The three lowest ¹D levels of Be²⁺, with all forces screened at κ = 0.015

Two electrons move in continuous space around a fixed nucleus of charge 4. In atomic units,
H = p₁²/2 + p₂²/2 − 4exp(−0.015r₁)/r₁ − 4exp(−0.015r₂)/r₂ + exp(−0.015r₁₂)/r₁₂.
The ¹D sector has L = 2, even parity and symmetry in the positions of 1 and 2. Its continuum starts at E∞, the screened 1s energy of Be³⁺. Enclose its lowest levels E₁ ≤ E₂ ≤ E₃, relative to the binding energies Bₖ = E∞ − Eₖ, taking the bound on E₄ from a homotopy.

Bounds and the final ranges are rounded outwards (lower ends down, upper ends up), but Ritz values along the path to the nearest. Gaps, shortfalls and margins come from the printed numbers, unless stated otherwise.

The start. Dropping exp(−0.015r₁₂)/r₁₂ leaves H(0), two electrons in −4exp(−0.015r)/r. Counting nodes in interval arithmetic gives −7.940168331 ≤ E∞ ≤ −7.940168330. Every other orbital lies above −2.0, and twice that exceeds E∞, so below E∞ one electron stays in 1s. Screening raises a level by between 0 and 0.06:
orbital | Coulomb | screened ≥ | Coulomb + 0.06
3d | −0.88889 | −0.83006 | −0.82889
4d | −0.50000 | −0.44231 | −0.44000
5d | −0.32000 | −0.26372 | −0.26000
6d | −0.22222 | −0.16760 | −0.16222
7d | −0.16327 | −0.11054 | −0.10327
8d | −0.12500 | −0.07437 | −0.06500
9d | −0.09877 | −0.05038 | −0.03877
10d | −0.08000 | −0.03400 | −0.02000
11d | −0.06612 | −0.02263 | −0.00612
Adding E∞, the lowest ¹D levels of H(0) are at least −8.7703 (1s3d), −8.3825 (1s4d), −8.2039 (1s5d), −8.1078 (1s6d), −8.0508 (1s7d), −8.0146 (1s8d), −7.9906 (1s9d), −7.9742 (1s10d) and −7.9628 (1s11d).

The homotopy. H(t) = H(0) + t exp(−0.015r₁₂)/r₁₂ increases with t, so a lower bound on a level holds for all later t. Each step picks a t at which level j is still under the known bound ρ on level j + 1, and bounds level j by Temple's inequality, Eⱼ ≥ ⟨H⟩ − σ²/(ρ − ⟨H⟩), for a function of 165 terms with variance σ². It starts from H(0)'s level 8, and rounds each bound down:
t | known | ⟨H(t)⟩ | σ² | new
0.48 | E₈ ≥ −7.9742 | −7.97526 | 9.29e-7 | E₇ ≥ −7.9762
0.905 | E₇ ≥ −7.9762 | −7.97767 | 2.16e-6 | E₆ ≥ −7.9792
1 | E₆ ≥ −7.9792 | −7.99408 | 3.59e-6 | E₅ ≥ −7.9944
1 | E₅ ≥ −7.9944 | −8.02225 | 9.32e-5 | E₄ ≥ −8.0256
So the index falls from 8 to 4, and that level's Ritz value at t = 1 is −8.0255.

The lowest Ritz values along the path, in the homotopy's space of 165 terms:
t | E₁ | E₂ | E₃ | E₄ | E₅
0 | −8.7702 | −8.3825 | −8.2039 | −8.1078 | −8.0507
0.25 | −8.6663 | −8.3256 | −8.1688 | −8.0846 | −8.0346
0.5 | −8.5694 | −8.2728 | −8.1363 | −8.0631 | −8.0198
0.75 | −8.4795 | −8.2238 | −8.1064 | −8.0434 | −8.0063
1 | −8.3965 | −8.1788 | −8.0789 | −8.0255 | −7.9941

Temple and Lehmann. Take the bound on E₄ as ρ = −8.0256. No level lies between E₃ and ρ, so (H − E₃)(H + 8.0256) ≥ 0. Any ψ with ⟨H⟩ < −8.0256 and variance σ² then gives E₃ ≥ ⟨H⟩ − σ²/(−8.0256 − ⟨H⟩). Temple's bound uses the third Rayleigh–Ritz function, and Lehmann's the function that maximizes the right-hand side, among
ψ = [w₂²P(Ω) + w₁w₂P(Ω − 2) + w₁²P(Ω − 4)] exp(−4r₁ − 0.46r₂) + [w₂²P(Ω − 2) + w₁w₂P(Ω − 3)] exp(−4r₁ − 4r₂) + (1 ↔ 2),
where wⱼ = xⱼ + iyⱼ, and each P(n) is any polynomial of degree n in r₁, r₂, r₁₂ (absent for n < 0). The table gives the Ritz upper bound, that function's variance, the two lower bounds, and the gap from Lehmann to Ritz.
Ω | terms | Ritz | σ² | Temple | Lehmann | gap/B₃ | seconds
1 | 4 | −0.20 | 21.5 | – | – | – | 0.05
2 | 12 | −8.062 | 0.00180 | −8.112 | −8.084 | 0.16 | 0.3
3 | 29 | −8.0746 | 0.00268 | −8.130 | −8.0797 | 0.037 | 0.6
4 | 59 | −8.0782 | 0.00119 | −8.101 | −8.0796 | 0.010 | 1
5 | 107 | −8.07882 | 1.85e-4 | −8.0823 | −8.07915 | 0.0024 | 3
6 | 177 | −8.078865 | 1.90e-5 | −8.07923 | −8.078946 | 5.8e-4 | 7
Up to Ω = 1 the Ritz value exceeds −8.0256, so no lower bound is given. Interval arithmetic certifies −8.078946 ≤ E₃ ≤ −8.078865, and the upper bound gives the scale B₃ ≈ 0.1387.

A certificate of 10 terms:
ψ = (1 − 0.894r₂ − 0.00425r₁₂ + 0.198r₂² + 0.0012r₂r₁₂ − 0.0118r₂³ − 0.0000752r₂²r₁₂ − 0.000000226r₁r₂r₁₂) w₂² exp(−4r₁ − 0.46r₂) + (−3.62r₂ + 0.442r₁₂) w₂² exp(−4r₁ − 4r₂) + (1 ↔ 2)
has ⟨H⟩ ≈ −8.045520 and σ² ≈ 6.798e-4. Subtracting 6.798e-4/0.01992 gives E₃ ≥ −8.07965, which is 0.0057 B₃ short of the upper bound. Refitting without each term in turn, with unrounded coefficients, multiplies the shortfall by 1.2, 1.7, 1.0, 2.7, 1.0, 4.8, 1.1, 1.0, 1.2, 1.0.

What mattered for E₃. With the space at Ω = 5 restricted in one way at a time, the unrounded bounds lie this far from the unrounded Ritz value at Ω = 6, in units of B₃:
restriction | terms | Ritz above | Lehmann below
full space | 107 | 3.3e-4 | 0.0020
without exp(−4r₁ − 4r₂) | 80 | 9.6e-4 | 0.0030
no r₁₂ in P | 48 | 6.4e-4 | 0.0026
even powers of r₁₂ in P | 68 | 3.9e-4 | 0.0024
P linear in r₁₂ | 78 | 3.4e-4 | 0.0021
P quadratic in r₁₂ | 95 | 3.3e-4 | 0.0020
only the factor w₂² | 76 | 3.8e-4 | 0.0022

Level 2. The lower bound on E₃, rounded down, now serves as ρ = −8.079, with
ψ = [w₂²P(Ω) + w₁w₂P(Ω − 2) + w₁²P(Ω − 4)] exp(−4r₁ − 0.98r₂) + [w₂²P(Ω − 2) + w₁w₂P(Ω − 3)] exp(−4r₁ − 4r₂) + (1 ↔ 2).
Ω | terms | Ritz | σ² | Temple | Lehmann | gap/B₂ | seconds
1 | 4 | −8.1214 | 0.0370 | −9.00 | −8.41 | 1.2 | 0.08
2 | 12 | −8.1730 | 0.00696 | −8.248 | −8.205 | 0.13 | 0.3
3 | 29 | −8.1783 | 0.00137 | −8.193 | −8.1829 | 0.019 | 0.7
4 | 59 | −8.17875 | 1.27e-4 | −8.1801 | −8.17918 | 0.0018 | 1
5 | 107 | −8.178780 | 9.54e-6 | −8.178876 | −8.178814 | 1.4e-4 | 3
6 | 177 | −8.17878123 | 5.67e-7 | −8.1787870 | −8.1787835 | 9.5e-6 | 7
So −8.1787835 ≤ E₂ ≤ −8.17878123, and the upper bound gives the scale B₂ ≈ 0.2386.

A certificate of 9 terms:
ψ = (1 + 0.0029r₁₂ − 0.067r₁r₂ + 0.067r₁r₁₂ − 0.016r₂³ + 0.0078r₁r₂² − 0.0078r₁r₁₂²) w₂² exp(−4r₁ − 0.98r₂) + (−0.37r₁ + 0.88r₁₂) w₂² exp(−4r₁ − 4r₂) + (1 ↔ 2)
has ⟨H⟩ ≈ −8.17760 and σ² ≈ 9.25e-4. Subtracting 9.25e-4/0.0986 gives E₂ ≥ −8.1870, which is 0.034 B₂ short of the upper bound. Refitted without each term in turn, the shortfall grows by factors of 17, 1.0, 1.5, 1.5, 27, 1.5, 1.5, 1.1, 1.6.

Uncertified moments of three trial functions for E₂, where a cusp is the mean logarithmic slope of ψ at contact:
function | Ritz, Ω = 2 | Lehmann, Ω = 2 | Ritz, Ω = 6
⟨r₁⟩ = ⟨r₂⟩ | 3.303 | 3.221 | 3.700
⟨r₁₂⟩ | 6.245 | 6.081 | 7.037
⟨1/r₁₂⟩ | 0.2087 | 0.2175 | 0.1866
cusp in r₁ (Kato's value: −4) | −4.001 | −4.000 | −4.000

Level 1. The lower bound on E₂, rounded down, now serves as ρ = −8.179, with
ψ = [w₂²P(Ω) + w₁w₂P(Ω − 2) + w₁²P(Ω − 4)] exp(−4r₁ − 1.7r₂) + [w₂²P(Ω − 2) + w₁w₂P(Ω − 3)] exp(−4r₁ − 4r₂) + (1 ↔ 2).
Ω | terms | Ritz | σ² | Temple | Lehmann | gap/B₁ | seconds
0 | 1 | −8.14 | 0.324 | – | – | – | 0.04
1 | 4 | −8.349 | 0.0657 | −8.74 | −8.56 | 0.46 | 0.08
2 | 12 | −8.389 | 0.0210 | −8.49 | −8.408 | 0.042 | 0.3
3 | 29 | −8.3956 | 0.00395 | −8.414 | −8.3976 | 0.0044 | 0.7
4 | 59 | −8.39646 | 5.01e-4 | −8.3988 | −8.39662 | 3.5e-4 | 2
5 | 107 | −8.396534 | 4.59e-5 | −8.39675 | −8.396546 | 2.6e-5 | 4
6 | 177 | −8.39653945 | 3.48e-6 | −8.396556 | −8.39654034 | 2.0e-6 | 7
Up to Ω = 0 the Ritz value exceeds −8.179, so no lower bound is given. At Ω = 2, by the unrounded values, Lehmann gives up about 0.0061 in ⟨H⟩ to cut σ² from 0.0210 to 0.00502. So −8.39654034 ≤ E₁ ≤ −8.39653945, and the upper bound gives the scale B₁ ≈ 0.4564.

A certificate of 8 terms:
ψ = (r₂ − 0.28r₂² − 0.072r₁r₂ + 0.0095r₂r₁₂ + 0.071r₁r₁₂ + 0.11r₂³) w₂² exp(−4r₁ − 1.7r₂) + (0.41 + 0.33r₁₂) w₂² exp(−4r₁ − 4r₂) + (1 ↔ 2)
has ⟨H⟩ ≈ −8.39309 and σ² ≈ 0.00186. Subtracting 0.00186/0.21409 gives E₁ ≥ −8.4018, which is 0.012 B₁ short of the upper bound. Refitted without each term in turn, the shortfall grows by factors of 24, 3.4, 1.8, 1.2, 1.8, 8.7, 2.8, 1.6.

Where the slack in E₁ is. By quadrature, each range of the larger distance holds these shares of the Ritz function's probability and variance:
max(r₁, r₂) | probability at Ω = 5 | σ² at Ω = 2 | σ² at Ω = 5
below 0.1 | < 0.1% | < 0.1% | 0.8%
0.1 to 0.7 | 0.1% | 55.8% | 67.9%
0.7 to 4 | 68.5% | 36.0% | 23.7%
4 to 9 | 31.3% | 8.2% | 4.7%
above 9 | 0.1% | < 0.1% | 2.9%

What the starting level buys:
start at t = 0 | steps in t | E₄ ≥ | margin over E₃'s upper bound, in B₃
E₄ ≥ −8.1078 | none | −8.1078 | too low
E₅ ≥ −8.0508 | 0.625 | −8.0551 | 0.17
E₆ ≥ −8.0146 | 0.565, 1 | −8.0262 | 0.38
E₇ ≥ −7.9906 | 0.52, 0.98, 1 | −8.0257 | 0.38
E₈ ≥ −7.9742 | 0.48, 0.905, 1, 1 | −8.0256 | 0.38
E₉ ≥ −7.9628 | 0.455, 0.85, 1, 1, 1 | −8.0256 | 0.38

What follows. One unit of energy is about 27.211 eV, and the approximate values come from the lower ends. The last 2 columns show how far each lower bound falls short of the best upper one, divided by that level's scale.
k | Bₖ | ≈ Bₖ in eV | H(0) | Lehmann
1 | 0.45637111 to 0.45637201 | 12.4 | 0.82 | 2.0e-6
2 | 0.23861289 to 0.23861517 | 6.49 | 0.85 | 9.5e-6
3 | 0.138696 to 0.138778 | 3.77 | 0.90 | 5.8e-4
The fourth ¹D level is bound by at most 0.086.